Raising a lower bound with many small moment matrices: 6 electrons in 5 orbitals of silylamine with its N–Si bond stretched to 2.05 Å

Silylamine (H₅NSi, SMILES N[SiH3]), with its N–Si bond stretched from 1.72 to 2.05 Å. Bond lengths in Å: Si–H7 1.46. We keep 6 electrons in 5 atom-centred combinations of RHF/6-31G orbitals, and freeze the other 20. They are 1 = sp(Si→H7), 2 = s(H7), 3 = sp(N), 4 = sp(N→Si), 5 = sp(Si→N).

Let a_p and b_p remove an up and a down electron from orbital p, and E_pq = a_p†a_q + b_p†b_q. Then H = Σ h_pq E_pq + ½ Σ (pq|rs) (E_pq E_rs − δ_qr E_ps) is defined by these rounded integrals, with h_pq = h_qp and (pq|rs) = (qp|rs) = (rs|pq). Any others are set to zero. That can drop small repulsion integrals, apart from their mean field, which we add to h. With that and the rounding, this H is only a model of the active space. Energies are in millihartree.
h11 = −1736, h22 = −1734, h33 = −2446, h44 = −2753, h55 = −1868, h12 = −312, h13 = −21, h14 = −6, h15 = −182, h23 = −1, h24 = −2, h25 = −14, h34 = −165, h35 = −56, h45 = −274
(11|11) = 467, (11|22) = 386, (11|33) = 228, (11|44) = 266, (11|55) = 379, (22|22) = 803, (22|33) = 186, (22|44) = 204, (22|55) = 280, (33|33) = 671, (33|44) = 601, (33|55) = 292, (44|44) = 822, (44|55) = 361, (55|55) = 425
(12|12) = 12, (14|14) = 2, (15|15) = 46, (25|25) = 4, (34|34) = 57, (35|35) = 8, (45|45) = 14
(11|12) = 20, (11|13) = −7, (11|14) = 2, (11|15) = 19, (11|25) = −3, (11|34) = 10, (11|35) = −3, (22|12) = 14, (22|13) = −6, (22|15) = 15, (22|23) = 4, (22|24) = −3, (22|25) = −17, (22|34) = 8, (22|45) = −5, (33|12) = −4, (33|14) = −10, (33|15) = 28, (33|23) = 5, (33|24) = 2, (33|25) = 2, (33|34) = 44, (33|35) = 17, (33|45) = 3, (44|12) = −6, (44|14) = −13, (44|15) = 32, (44|23) = 5, (44|24) = 3, (44|25) = 4, (44|34) = 30, (44|45) = 15, (55|15) = 25, (55|25) = 3, (55|34) = 11, (55|35) = −7, (55|45) = 21
(12|15) = 3, (12|25) = −2, (12|45) = −2, (14|15) = −5, (15|34) = 6, (15|35) = 2, (15|45) = 7, (25|45) = 2, (34|35) = 6, (35|45) = −2

E₀ is the lowest energy of this finite-basis H for 6 electrons with total spin 0. ⟨H⟩ is linear in the moments γ_pq = ⟨E_pq⟩ and Γ(pq|rs) = ⟨E_pq E_rs⟩ − δ_qr γ_ps, the spin-free one- and two-electron reduced density matrices (RDMs). As H is real, we can take the state to be real, with γ_pq = γ_qp and Γ(pq|rs) = Γ(rs|pq) = Γ(qp|sr). Minimizing ⟨H⟩ over all values of the moments that meet a chosen set of necessary conditions is a semidefinite program, and gives a lower bound (the variational 2-RDM method, or bootstrap).

Our operators are the excitations E_pq, the triplet excitations M_pq = √6 b_p†a_q, the singlet pairs S_pq = b_q a_p + b_p a_q, the triplet pairs T_pq = √6 a_q a_p, the hole pairs S† and T†, and c_p = √2 a_p and c†. The square roots only clear fractions. Averaging a state over all directions of its spin leaves γ and Γ unchanged, so we always do so, for trial states too. Then γ and Γ determine the averages of our operators' products. Normal ordering gives
⟨S_pq†S_rs⟩ = Γ(pr|qs) + Γ(ps|qr)
⟨T_pq†T_rs⟩ = Γ(pr|qs) − Γ(ps|qr)
For holes, add 2δ_pq w_rs + 2δ_rs w_pq − δ_ps w_rq − δ_rq w_ps to each Γ(pq|rs), where w = δ − γ.

The N-representability conditions that we impose are:
- Sum rules, two for the number of electrons and one for the total spin: Σ γ_pp = 6, Σ_r Γ(pq|rr) = 5γ_pq and Σ_r Γ(pr|rq) = −γ_pq.
- Box bounds: 0 ≤ γ_pp ≤ 2, 0 ≤ Γ(pp|qq) ≤ 4, and any other γ is within ±1 and Γ within ±2.
- ⟨A†A⟩ ≥ 0 for each single operator A above.
- The square O†O has ⟨O†O⟩ ≥ 0 for every real combination O of the operators in a chosen basis, so that their moment matrix ⟨A†B⟩ is positive semidefinite. It has a block for each type of operator, and the constant 1 counts as type E. Complete blocks give the P (S, T), Q (S†, T†) and G (E, M) conditions.

This H is small enough to diagonalize, so we do that first. To make a trial state, we take the main kets of the exact lowest state, and optimize and round their amplitudes. This trial state, which we don't normalize, gives an upper bound. In its kets, pq creates the singlet pair a_p†b_q† + a_q†b_p†, and pp creates a_p†b_p†.
ψ = 100|12 33 44⟩ + 90|22 33 44⟩ + 80|12 33 45⟩ + 75|11 33 44⟩ + 72|22 33 45⟩ + 59|11 33 45⟩ + 40|12 33 55⟩ + 37|22 33 55⟩ + 29|11 33 55⟩ − 10|11 23 44⟩ + 9|13 22 44⟩ − 8|11 24 33⟩ + 6|14 22 33⟩ − 5|11 23 45⟩ + 5|13 22 45⟩ − 5|24 33 55⟩ − 4|11 25 33⟩ − 3|14 33 55⟩ + 3|15 22 33⟩ + 3|25 33 44⟩ − 3|33 44 55⟩ − 2|11 23 55⟩ + 2|13 22 55⟩ + 2|15 24 33⟩ − |12 44 55⟩
Its energy is U ≈ −8866.085, and its correlation energy, counted from the determinant of its most occupied natural orbitals, is 25. The orbitals hold 0.93, 1.08, 1.99, 1.35 and 0.65 electrons. By the gap we mean U minus the lower bound, and by a gain or loss a rise or fall of the lower bound. We also solve with complete blocks beforehand, and use that bound and E₀ to judge our progress and decide when to stop.

We start with these operators in the basis:
Complete blocks: E, M
The bound is then −8872.46.

Small matrices are cheaper than large ones, so instead of enlarging that basis we now choose small sets of operators of one type, and require each set's own moment matrix to be positive semidefinite. Sets may overlap. A step can start a new set, extend one, or merge two, and its cost is the number of new entries below the diagonal. At each step we look for moves that would rule out the current minimizer, and shortlist them by cheap estimates that use ψ. We try each candidate by solving again, and keep the one that gains most for its cost. Those that we show or work through are picked afterwards: the best of each sort of move, and a random sample of the others. Choices are made before rounding, and ties or very near ties are broken arbitrarily. Gains, losses and computed bounds follow from the rounded gaps, so a very small gain or loss shows as zero. Moments, matrix entries, weights and other diagnostics are each rounded from unrounded values, so they can disagree in the last digits, or show as zero when small. Numbers are computed in floating point unless they are called proved. Proved bounds are rounded outwards, and the windows between them come from the printed numbers, as do percentages. By the minimizer we mean the optimal moments, taken near their analytic centre if they aren't unique.

Steps 1 and 2, showing only what we keep:
step | gap | choice | cost | gain
1 | 6.37 | start {S12†, S22†, S44†} | 3 | 1.78
2 | 4.59 | start {T14†, T45†} | 1 | 1.06

The dual solution is a certificate: it writes ⟨H⟩ as the bound plus nonnegative terms, such as weighted squares. A term's slack is its value in ψ, so the slacks add up to the gap and show where the bound, or ψ, falls short. In a tight certificate, an operator's square can therefore have a large weight only if the operator nearly annihilates ψ. A certificate's split into squares isn't unique, so squares that we quote in different places can come from different splits.

Step 3. The gap is 3.53. We try 18 candidates, and show 8.
Terms with most slack, taking at most one from each block: the square of E51 + 0.95 E15 − 0.92 E22 + 1.65 + … with weight 25 has 0.9; the square of M35 − 0.91 M34 − 0.36 M45 + 0.25 M22 + … with weight 36 has 0.7; the square of S22† + 0.73 S12† + 0.15 S44† with weight 86 has 0.36.
The off-diagonal moments that lower the minimizer's energy most, relative to ψ, are γ15 = 0.062 (0.053 in ψ; coefficient −364 in ⟨H⟩, counting every term with this moment), Γ(15|15) = −0.05 (0.00 in ψ; coefficient 46 in ⟨H⟩) and Γ(34|34) = −0.027 (−0.002 in ψ; coefficient 57 in ⟨H⟩).
The minimizer has Γ(33|45) = 1.810 (1.825 in ψ; coefficient 6 in ⟨H⟩) and Γ(34|53) = −0.903 (−0.913 in ψ; coefficient 12 in ⟨H⟩). For A = T34† and B = T35†,
⟨A†A⟩ = 6 − 3γ33 − 3γ44 + Γ(33|44) − Γ(34|43) = 0.0034
⟨A†B⟩ = −3γ45 + Γ(33|45) − Γ(34|53) = −0.0105, ⟨B†B⟩ = 6 − 3γ33 − 3γ55 + Γ(33|55) − Γ(35|53) = 0.016
So O = A + 0.6B has ⟨O†O⟩ = −0.0034, against 0.00023 in ψ.
candidate | a violated O | ⟨O†O⟩ | in ψ | cost | gain
add S11† to {S12†, S22†, S44†} | S11† + 0.9 S12† + 0.2 S44† | −0.0092 | 0.010 | 3 | 0.39
add S33† to {S12†, S22†, S44†} | S33† + 0.2 S44† | −0.012 | 0.0092 | 3 | 0.36
add S45† to {S12†, S22†, S44†} | S44† + 0.5 S45† | −0.0069 | 0.00089 | 3 | 0.25
start {S33†, S44†} | S33† + 0.2 S44† | −0.012 | 0.0092 | 1 | 0.35
start {S33†, S45†, S55†} | S33† + 0.6 S45† + 0.5 S55† | −0.018 | 0.0033 | 3 | 0.20
start {S33†, S55†} | S33† + 0.06 S55† | −0.0059 | 0.0049 | 1 | 0.12
start {T14†, T35†} | T35† − 0.13 T14† | −0.0015 | 0.00009 | 1 | 0.03
start {T34†, T35†} | T34† + 0.6 T35† | −0.0034 | 0.00023 | 1 | 0.03
We start {S33†, S44†}.

Step 4. The gap is 3.18. We try 18 candidates, and show 7.
Slack in each block or other part of the certificate, leaving out any that rounds to zero: E 1.59, M 0.94, S† 0.57, T† 0.08.
candidate | a violated O | ⟨O†O⟩ | in ψ | cost | gain
add S11† to {S12†, S22†, S44†} | S11† + 0.9 S12† + 0.2 S44† | −0.0094 | 0.010 | 3 | 0.38
add S15† to {S12†, S22†, S44†} | S22† + 0.73 S12† + 0.14 S44† − 0.05 S15† | −0.0015 | 0.0048 | 3 | 0.10
add S24† to {S12†, S22†, S44†} | S22† + 0.73 S12† + 0.14 S44† − 0.06 S24† | −0.0011 | 0.0042 | 3 | 0.07
add S45† to {S33†, S44†} | S44† + 0.9 S33† + 0.5 S45† | −0.024 | 0.0009 | 2 | 0.22
start {T12†, T34†, T35†} | T34† + 0.7 T35† − 0.5 T12† | −0.0095 | 0.00060 | 3 | 0.11
start {T24†, T34†} | T34† − 0.06 T24† | −0.0016 | 0.00019 | 1 | 0.05
start {T34†, T35†} | T34† + 0.5 T35† | −0.0049 | 0.00005 | 1 | 0.10
We add S11† to {S12†, S22†, S44†}.

Step 5. The gap is 2.802. We try 18 candidates, and show 5.
The minimizer has Γ(44|44) = 0.819 (0.828 in ψ) and Γ(14|14) = −0.029 (−0.003 in ψ; coefficient 2 in ⟨H⟩). For A = S44†, B = S45† and C = S11†,
⟨A†A⟩ = 4 − 4γ44 + 2Γ(44|44) = 0.2458
⟨A†B⟩ = −2γ45 + 2Γ(44|45) = −0.5112, ⟨B†B⟩ = 2 − γ44 − γ55 + Γ(44|55) + Γ(45|54) = 1.052
⟨A†C⟩ = 2Γ(14|14) = −0.059, ⟨B†C⟩ = 2Γ(14|15) = −0.011, ⟨C†C⟩ = 4 − 4γ11 + 2Γ(11|11) = 0.96
So O = A + 0.5B + 0.1C has ⟨O†O⟩ = −0.0057, against 0.010 in ψ.
candidate | a violated O | ⟨O†O⟩ | in ψ | cost | gain
add S45† to {S33†, S44†} | S44† + 0.9 S33† + 0.4 S45† | −0.024 | 0.011 | 2 | 0.263
add S45† to {S11†, S12†, S22†, S44†} | S44† + 0.5 S45† + 0.1 S11† | −0.0057 | 0.010 | 4 | 0.174
start {T12†, T45†} | T12† − 0.9 T45† | −0.0061 | 0.0050 | 1 | 0.015
start {T24†, T34†} | T34† − 0.06 T24† | −0.0020 | 0.00019 | 1 | 0.067
start {T34†, T35†} | T34† + 0.5 T35† | −0.0060 | 0.00005 | 1 | 0.136
We start {T34†, T35†}.

Step 6. The gap is 2.666. We try 18 candidates, and show 8.
candidate | a violated O | ⟨O†O⟩ | in ψ | cost | gain
merge {T14†, T45†} and {T34†, T35†} | T35† − 0.3 T34† − 0.15 T14† | −0.0011 | 0.00012 | 4 | 0.041
add S45† to {S33†, S44†} | S44† + 0.9 S33† + 0.5 S45† | −0.015 | 0.0009 | 2 | 0.203
add T35† to {T14†, T45†} | T35† − 0.13 T14† | −0.0010 | 0.00009 | 2 | 0.025
add T15† to {T34†, T35†} | T35† + 0.09 T15† | −0.00056 | 0.00073 | 2 | 0.041
add T24† to {T34†, T35†} | T35† + 0.14 T24† | −0.0018 | 0.00074 | 2 | 0.033
start {S44†, S45†} | S44† + 0.5 S45† | −0.0027 | 0.00089 | 1 | 0.053
start {T14†, T35†} | T35† − 0.13 T14† | −0.0010 | 0.00009 | 1 | 0.012
start {T15†, T35†} | T35† + 0.09 T15† | −0.00056 | 0.00073 | 1 | 0.009
We add S45† to {S33†, S44†}.

Step 7. The gap is 2.463. We try 18 candidates, and show 5.
Terms with most slack: the square of E51 + 0.95 E34 + 0.93 E15 − 1.16 + … with weight 26 has 0.8; the square of M35 + 0.93 M44 − 0.82 M45 + 0.4 M54 + … with weight 20 has 0.26; the square of S12† + 0.75 S22† + 0.5 S11† + 0.11 S44† with weight 101 has 0.17.
Off the diagonal, the energy is lowered most by γ15 = 0.058 (0.053 in ψ; coefficient −364 in ⟨H⟩), Γ(15|15) = −0.038 (−0.004 in ψ; coefficient 46 in ⟨H⟩) and γ34 = −0.0022 (−0.0041 in ψ; coefficient −330 in ⟨H⟩).
The minimizer has Γ(44|44) = 0.818 (0.828 in ψ) and Γ(14|34) = 0.004 (0.000 in ψ; coefficient 0 in ⟨H⟩). For A = S44†, B = S13† and C = S45†,
⟨A†A⟩ = 4 − 4γ44 + 2Γ(44|44) = 0.250
⟨A†B⟩ = 2Γ(14|34) = 0.0086, ⟨B†B⟩ = 2 − γ11 − γ33 + Γ(11|33) + Γ(13|31) = 0.008
⟨A†C⟩ = −2γ45 + 2Γ(44|45) = −0.513, ⟨B†C⟩ = Γ(14|35) + Γ(15|34) = 0.003, ⟨C†C⟩ = 2 − γ44 − γ55 + Γ(44|55) + Γ(45|54) = 1.053
So O = A − 0.7B + 0.5C has ⟨O†O⟩ = −0.010, against 0.0041 in ψ.
candidate | a violated O | ⟨O†O⟩ | in ψ | cost | gain
add S55† to {S11†, S12†, S22†, S44†} | S22† − S44† + 0.8 S12† + 0.4 S55† | −0.022 | 0.0088 | 4 | 0.123
add S13† to {S33†, S44†, S45†} | S44† − 0.7 S13† + 0.5 S45† | −0.010 | 0.0041 | 3 | 0.105
add S23† to {S33†, S44†, S45†} | S44† + 0.6 S23† + 0.5 S45† | −0.0054 | 0.0036 | 3 | 0.052
add T12† to {T14†, T45†} | T12† − 0.9 T45† | −0.0076 | 0.0050 | 2 | 0.036
start {T24†, T35†} | T35† + 0.14 T24† | −0.0017 | 0.00074 | 1 | 0.039
We start {T24†, T35†}.

Step 8. The gap is 2.424. We try 18 candidates, and show 4.
candidate | a violated O | ⟨O†O⟩ | in ψ | cost | gain
add S55† to {S11†, S12†, S22†, S44†} | S22† − S44† + 0.8 S12† + 0.4 S55† | −0.024 | 0.0088 | 4 | 0.127
add T12† to {T14†, T45†} | T12† − 0.9 T45† | −0.0055 | 0.0050 | 2 | 0.032
start {S11†, S44†, S45†} | S44† + 0.5 S45† + 0.1 S11† | −0.0044 | 0.010 | 3 | 0.055
start {S13†, S44†, S45†} | S44† − 0.7 S13† + 0.5 S45† | −0.0093 | 0.0041 | 3 | 0.087
We add S55† to {S11†, S12†, S22†, S44†}.

Step 9. The gap is 2.297. We try 18 candidates, and show 7.
candidate | a violated O | ⟨O†O⟩ | in ψ | cost | gain
merge {S33†, S44†, S45†} and {S11†, S12†, S22†, S44†, S55†} | S45† + 0.8 S11† + 0.8 S12† + 0.8 S55† + 0.2 S22† | −0.031 | 0.021 | 8 | 0.238
add S13† to {S33†, S44†, S45†} | S44† − 0.8 S13† + 0.5 S45† | −0.013 | 0.0051 | 3 | 0.144
add S14† to {S33†, S44†, S45†} | S44† + 0.5 S45† + 0.04 S14† | −0.00048 | 0.00016 | 3 | 0.020
add S23† to {S33†, S44†, S45†} | S44† + 0.6 S23† + 0.5 S45† | −0.0064 | 0.0036 | 3 | 0.080
add S55† to {S33†, S44†, S45†} | S33† + 0.5 S45† + 0.43 S55† | −0.0031 | 0.0033 | 3 | 0.088
add S45† to {S11†, S12†, S22†, S44†, S55†} | S45† + 0.9 S11† + 0.8 S55† + 0.7 S12† | −0.028 | 0.032 | 5 | 0.198
start {T12†, T45†} | T12† − 0.9 T45† | −0.011 | 0.0050 | 1 | 0.034
We add S13† to {S33†, S44†, S45†}.

Step 10. The gap is 2.153. We try 20 candidates, and show 6.
Slack by part: E 1.16, M 0.54, S† 0.34, T† 0.11.
The minimizer has Γ(13|14) = −0.0026 (−0.0006 in ψ; coefficient 0 in ⟨H⟩) and Γ(11|11) = 0.333 (0.337 in ψ). For A = S34†, B = S11† and C = S12†,
⟨A†A⟩ = 2 − γ33 − γ44 + Γ(33|44) + Γ(34|43) = 0.0014
⟨A†B⟩ = 2Γ(13|14) = −0.0051, ⟨B†B⟩ = 4 − 4γ11 + 2Γ(11|11) = 0.959
⟨A†C⟩ = Γ(13|24) + Γ(14|23) = −0.0008, ⟨B†C⟩ = −2γ12 + 2Γ(11|12) = −1.0605, ⟨C†C⟩ = 2 − γ11 − γ22 + Γ(11|22) + Γ(12|21) = 1.180
So O = A + 0.6B + 0.54C has ⟨O†O⟩ = −0.0035, against 0.00076 in ψ.
candidate | a violated O | ⟨O†O⟩ | in ψ | cost | gain
merge {S11†, S12†, S22†, S44†, S55†} and {S13†, S33†, S44†, S45†} | S45† + 0.9 S33† − 0.8 S22† + 0.8 S55† + 0.7 S11† + 0.3 S13† | −0.022 | 0.016 | 12 | 0.131
merge {T14†, T45†} and {T34†, T35†} | T34† − 0.9 T35† + 0.18 T14† | −0.0015 | 0.00019 | 4 | 0.042
add S34† to {S11†, S12†, S22†, S44†, S55†} | S34† + 0.6 S11† + 0.54 S12† | −0.0035 | 0.00076 | 5 | 0.009
add S55† to {S13†, S33†, S44†, S45†} | S33† + 0.5 S45† + 0.44 S55† | −0.0030 | 0.0045 | 4 | 0.100
add T12† to {T14†, T45†} | T12† − 0.9 T45† | −0.011 | 0.0050 | 2 | 0.052
start {T12†, T45†} | T12† − 0.9 T45† | −0.011 | 0.0050 | 1 | 0.030
We start {T12†, T45†}.

Step 11. The gap is 2.123. We try 19 candidates, and show 6.
The minimizer has Γ(45|45) = 0.320 (0.330 in ψ; coefficient 14 in ⟨H⟩) and Γ(44|44) = 0.822 (0.828 in ψ). For A = S45†, B = S44† and C = S55†,
⟨A†A⟩ = 2 − γ44 − γ55 + Γ(44|55) + Γ(45|54) = 1.0456
⟨A†B⟩ = −2γ45 + 2Γ(44|45) = −0.5151, ⟨B†B⟩ = 4 − 4γ44 + 2Γ(44|44) = 0.2543
⟨A†C⟩ = −2γ45 + 2Γ(45|55) = −1.3102, ⟨B†C⟩ = 2Γ(45|45) = 0.6403, ⟨C†C⟩ = 4 − 4γ55 + 2Γ(55|55) = 1.648
So O = A + 0.9B + 0.43C has ⟨O†O⟩ = −0.0021, against 0.00052 in ψ.
candidate | a violated O | ⟨O†O⟩ | in ψ | cost | gain
merge {T14†, T45†} and {T12†, T45†} | T45† − 0.5 T12† − 0.07 T14† | −0.0017 | 0.00092 | 1 | 0.022
add S45† to {S11†, S12†, S22†, S44†, S55†} | S11† + S45† + 0.83 S12† + 0.8 S55† | −0.016 | 0.024 | 5 | 0.067
add S11† to {S13†, S33†, S44†, S45†} | S44† + 0.5 S45† + 0.05 S11† | −0.0019 | 0.0032 | 4 | 0.025
add S55† to {S13†, S33†, S44†, S45†} | S33† + 0.5 S45† + 0.45 S55† | −0.0027 | 0.0061 | 4 | 0.101
start {S44†, S45†, S55†} | S45† + 0.9 S44† + 0.43 S55† | −0.0021 | 0.00052 | 3 | 0.023
start {T14†, T34†} | T34† + 0.06 T14† | −0.00042 | 0.000073 | 1 | 0.014
We add S55† to {S13†, S33†, S44†, S45†}.

Step 12. The gap is 2.022. We try 20 candidates, and show 5.
For A = T35† and B = T14†,
⟨A†A⟩ = 6 − 3γ33 − 3γ55 + Γ(33|55) − Γ(35|53) = 0.01673
⟨A†B⟩ = Γ(13|45) − Γ(15|43) = 0.1330, ⟨B†B⟩ = 6 − 3γ11 − 3γ44 + Γ(11|44) − Γ(14|41) = 1.036
So O = A − 0.13B has ⟨O†O⟩ = −0.00034, against 0.000094 in ψ.
candidate | a violated O | ⟨O†O⟩ | in ψ | cost | gain
merge {T14†, T45†} and {T12†, T45†} | T45† − 0.5 T12† − 0.06 T14† | −0.0014 | 0.0011 | 1 | 0.020
add T12† to {T14†, T45†} | T45† − 0.5 T12† − 0.06 T14† | −0.0014 | 0.0011 | 2 | 0.020
add T24† to {T12†, T45†} | T45† − 0.6 T12† + 0.06 T24† | −0.0011 | 0.0020 | 2 | 0.009
start {S11†, S22†, S34†} | S34† − 0.66 S22† + 0.53 S11† | −0.0034 | 0.0016 | 3 | 0.003
start {T14†, T35†} | T35† − 0.13 T14† | −0.00034 | 0.000094 | 1 | 0.004
We merge {T14†, T45†} and {T12†, T45†}.

Step 13. The gap is 2.002. We try 20 candidates, and show 6.
The minimizer has Γ(44|44) = 0.822 (0.828 in ψ) and Γ(14|14) = −0.023 (−0.003 in ψ; coefficient 2 in ⟨H⟩). For A = S44†, B = S45† and C = S11†,
⟨A†A⟩ = 4 − 4γ44 + 2Γ(44|44) = 0.2542
⟨A†B⟩ = −2γ45 + 2Γ(44|45) = −0.5148, ⟨B†B⟩ = 2 − γ44 − γ55 + Γ(44|55) + Γ(45|54) = 1.0461
⟨A†C⟩ = 2Γ(14|14) = −0.046, ⟨B†C⟩ = 2Γ(14|15) = 0.006, ⟨C†C⟩ = 4 − 4γ11 + 2Γ(11|11) = 0.96
So O = A + 0.5B + 0.05C has ⟨O†O⟩ = −0.0010, against 0.0032 in ψ.
candidate | a violated O | ⟨O†O⟩ | in ψ | cost | gain
merge {S11†, S12†, S22†, S44†, S55†} and {S13†, S33†, S44†, S45†, S55†} | S44† + 0.7 S11† + 0.6 S12† + 0.44 S45† + 0.4 S33† + 0.3 S13† | −0.012 | 0.0037 | 9 | 0.033
add S25† to {S11†, S12†, S22†, S44†, S55†} | S12† + 0.76 S11† + 0.43 S22† − 0.05 S25† + 0.05 S55† | −0.00066 | 0.0023 | 5 | 0.031
add S11† to {S13†, S33†, S44†, S45†, S55†} | S44† + 0.6 S13† + 0.5 S45† + 0.1 S11† | −0.0030 | 0.0034 | 5 | 0.026
add T14† to {T24†, T35†} | T35† − 0.13 T14† | −0.00034 | 0.000094 | 2 | 0.015
add T23† to {T12†, T14†, T45†} | T45† − 0.6 T23† − 0.1 T14† | −0.0014 | 0.00065 | 3 | 0.008
start {T14†, T35†} | T35† − 0.13 T14† | −0.00034 | 0.000094 | 1 | 0.004
We add T14† to {T24†, T35†}.

Step 14. The gap is 1.987. We try 19 candidates, and show 9.
candidate | a violated O | ⟨O†O⟩ | in ψ | cost | gain
merge {S11†, S12†, S22†, S44†, S55†} and {S13†, S33†, S44†, S45†, S55†} | S44† + 0.7 S11† + 0.6 S12† + 0.44 S45† + 0.4 S33† + 0.2 S13† | −0.011 | 0.0039 | 9 | 0.031
add S14† to {S11†, S12†, S22†, S44†, S55†} | S12† + 0.75 S11† + 0.44 S22† − 0.06 S14† + 0.05 S55† | −0.00067 | 0.0022 | 5 | 0.030
add S34† to {S11†, S12†, S22†, S44†, S55†} | S34† − 0.7 S22† + 0.54 S11† | −0.0033 | 0.0027 | 5 | 0.005
add S23† to {S13†, S33†, S44†, S45†, S55†} | S44† + 0.8 S23† + 0.5 S13† + 0.5 S45† | −0.0037 | 0.0017 | 5 | 0.014
add T13† to {T34†, T35†} | T34† + 0.5 T35† − 0.4 T13† | −0.00067 | 0.000066 | 2 | 0.015
add T23† to {T12†, T14†, T45†} | T45† − 0.6 T23† − 0.1 T14† | −0.0013 | 0.00065 | 3 | 0.008
add T45† to {T14†, T24†, T35†} | T45† + 0.9 T35† − 0.2 T14† | −0.0011 | 0.00093 | 3 | 0.007
start {T14†, T34†} | T34† + 0.06 T14† | −0.00023 | 0.000073 | 1 | 0.005
start {T15†, T23†, T45†} | T45† − 0.8 T23† + 0.06 T15† | −0.0020 | 0.00092 | 3 | 0.005
We add T13† to {T34†, T35†}.

Step 15, showing only what we keep:
step | gap | choice | cost | gain
15 | 1.972 | add S25† to {S11†, S12†, S22†, S44†, S55†} | 5 | 0.030

We stop here, because our limited search finds no candidate that gains much for its cost, though a wider one might. We end with 5 sets and 34 entries, for which the bound is −8868.027 and the gap is 1.942:
set | loss if removed
S13†, S33†, S44†, S45†, S55† | 0.736
S11†, S12†, S22†, S25†, S44†, S55† | 2.56
T12†, T14†, T45† | 0.445
T14†, T24†, T35† | 0.035
T13†, T34†, T35† | 0.112
Merging all the sets of each type would take 57 entries and leave a gap of 1.886.

Completing every block, which gives all of P, Q and G, would leave a gap of 1.218. Adding the T1 and T2 conditions as well, ⟨O†O + OO†⟩ ≥ 0 for every cubic O, would leave 0.529.

The sum-of-squares certificate for the conditions that we chose, rounded to rational numbers and verified in exact arithmetic, proves E₀ ≥ −8868.028. These are some of its main squares:
weight | operator | slack
393 | E22 + 0.53 E11 + 0.26 E55 − 1.64 + … | 0.20
141 | E11 + 0.55 E55 + 0.44 E21 − 1.41 + … | 0.11
114 | S12† + 0.68 S22† + 0.55 S11† + 0.04 S44† + … | 0.16
69 | E45 + 0.98 E55 − 0.59 E44 − 0.45 + … | 0.13
44 | M21 + 0.75 M11 + 0.33 M12 + 0.3 M22 + … | 0.10
32 | M12 + 0.63 M22 − 0.35 M32 − 0.28 M11 + … | 0.03
The sum E11 + E22 counts the electrons in sp(Si→H7) and s(H7) together, and that number fluctuates much less than its parts: its variance is 0.011 in ψ, against 0.40 for E22 alone.
The operator S12† + 1.1 S22† puts an electron into the bonding combination of sp(Si→H7) and s(H7), φ1 + 1.1φ2 (where φ_p is orbital p), which already holds 1.98 electrons. So its square averages to only 0.039 in ψ, against 1.2 for S12† alone.
The operator E45 − 0.7 E44 takes an electron from the antibonding combination of sp(Si→N) and sp(N→Si), φ5 − 0.7φ4, which holds only 0.020 electrons. So its square averages to only 0.035 in ψ, against 1.2 for E45 alone.

With the trial state, we have proved −8868.028 ≤ E₀ ≤ −8866.084, a window of 1.944, or 7.8% of ψ's correlation energy. Our earlier diagonalization gave E₀ ≈ −8866.614, so the lower bound is off by 1.414 and the upper by 0.530.